The size of the ground state of a sum of two powers, from energies alone

In the continuum in three dimensions, H = −∇² + V(r) (ħ = 1, mass ½), with V(r) = r^(5/2) + 4r. Without its wavefunction, bound the ground state's kinetic energy ⟨T⟩, ⟨r²⟩, ⟨1/r⟩, the density at the origin, and the polarizability α, defined by the second-order shift −½αF² under a potential Fz. Each gap is relative to the middle of its interval.

Bounds are rounded outwards (lower ones down, upper ones up), and the least transition energy Δ is rounded down. Gaps and other percentages come from the printed numbers.

Validated node counts give 6.930078 < E < 6.930079 for the ground state, and put the lowest p level above 10.575036. So every dipole transition costs at least Δ = 3.64495. The Thomas–Reiche–Kuhn sum Σ(Eₙ − E)|⟨n|z|0⟩|² = 1 then gives ⟨r²⟩ ≤ 3/Δ ≤ 0.82306 and ⟨T⟩ ≥ 3Δ/4 ≥ 2.7337 (Bertlmann–Martin).

For any f, the ground-state energy E(δ) of H + δf is concave in δ, with slope ⟨f⟩ at 0. So ⟨f⟩ lies between (E(δ) − E)/δ and (E − E(−δ))/δ, which need only lower bounds on E(±δ) and the upper bound on E. A numerical wavefunction was used to choose the size of δ, but any δ gives valid bounds.

For f = T, which changes the mass:
δ | E(δ) above | lower | E(−δ) above | upper | gap
0.1 | 7.1968 | 2.66 | 6.6480 | 2.83 | 6.2%
0.02 | 6.984572 | 2.724 | 6.874973 | 2.756 | 1.2%
0.004 | 6.941025 | 2.7365 | 6.919107 | 2.7430 | 0.24%

For f = r²:
δ | E(δ) above | lower | E(−δ) above | upper | gap
0.5 | 7.32543 | 0.790 | 6.49989 | 0.861 | 8.6%
0.1 | 7.01164 | 0.815 | 6.84712 | 0.830 | 1.8%
0.02 | 6.946500 | 0.8210 | 6.913601 | 0.8239 | 0.35%

For f = 1/r:
δ | E(δ) above | lower | E(−δ) above | upper | gap
0.2 | 7.23538 | 1.526 | 6.61804 | 1.561 | 2.3%
0.04 | 6.991669 | 1.5397 | 6.868219 | 1.5465 | 0.44%
0.008 | 6.942418 | 1.5423 | 6.917728 | 1.5439 | 0.10%

For f = V′ = 4 + 2.5r^(3/2):
δ | E(δ) above | lower | E(−δ) above | upper | gap
0.02 | 7.050614 | 6.0267 | 6.809353 | 6.0363 | 0.16%
0.004 | 6.954200 | 6.0302 | 6.905948 | 6.0328 | 0.043%
0.0008 | 6.934903 | 6.0300 | 6.925253 | 6.0325 | 0.041%

From ⟨T⟩ ≤ 2.743, Heisenberg's inequality gives ⟨r²⟩ ≥ 2.25/⟨T⟩ ≥ 0.82026, and its Coulomb version gives ⟨1/r⟩ ≤ √⟨T⟩ ≤ 1.6563. The first is exact for a Gaussian and the second for an exponential. At the uncertified true values, ⟨T⟩ ≈ 2.7398, ⟨r²⟩ ≈ 0.82248 and ⟨1/r⟩ ≈ 1.5431, these two inequalities miss by 0.15% and 7.3%, while the sum rule misses ⟨r²⟩ by 0.071% and ⟨T⟩ by 0.22%.

Altogether 0.821 ≤ ⟨r²⟩ ≤ 0.82306. Since α = 2Σ|⟨n|z|0⟩|²/(Eₙ − E), Cauchy–Schwarz with the sum rule gives α ≥ ⟨r²⟩²/4.5 ≥ 0.14978 (Kirkwood), and replacing each denominator by Δ gives α ≤ 2⟨r²⟩/(3Δ) ≤ 0.15054. By Schwinger's identity, |ψ(0)|² = ⟨V′⟩/(4π) is between 0.47986 and 0.48006.

The same steps for other parameters, each with its own small δ:
- V = r^(5/2) + 0.2r has Δ = 2.4595 and 1.844 ≤ ⟨T⟩ ≤ 1.85, so 1.216 ≤ ⟨r²⟩ ≤ 1.22, which miss the uncertified 1.2192 by 0.26% and 0.066%. Concavity gives ⟨r²⟩ ≥ 1.217, so 0.329 ≤ α ≤ 0.331.
- V = r^(5/2) + r has Δ = 2.7114 and 2.033 ≤ ⟨T⟩ ≤ 2.037, so 1.104 ≤ ⟨r²⟩ ≤ 1.107, which miss the uncertified 1.1064 by 0.22% and 0.054%. Concavity gives ⟨r²⟩ ≥ 1.105, so 0.271 ≤ α ≤ 0.273.
- V = r^(5/2) + 15r has Δ = 6.7039 and 5.027 ≤ ⟨T⟩ ≤ 5.088, so 0.4422 ≤ ⟨r²⟩ ≤ 0.4476, which miss the uncertified 0.44585 by 0.82% and 0.39%. Concavity gives ⟨r²⟩ ≥ 0.4453, so 0.0440 ≤ α ≤ 0.0446.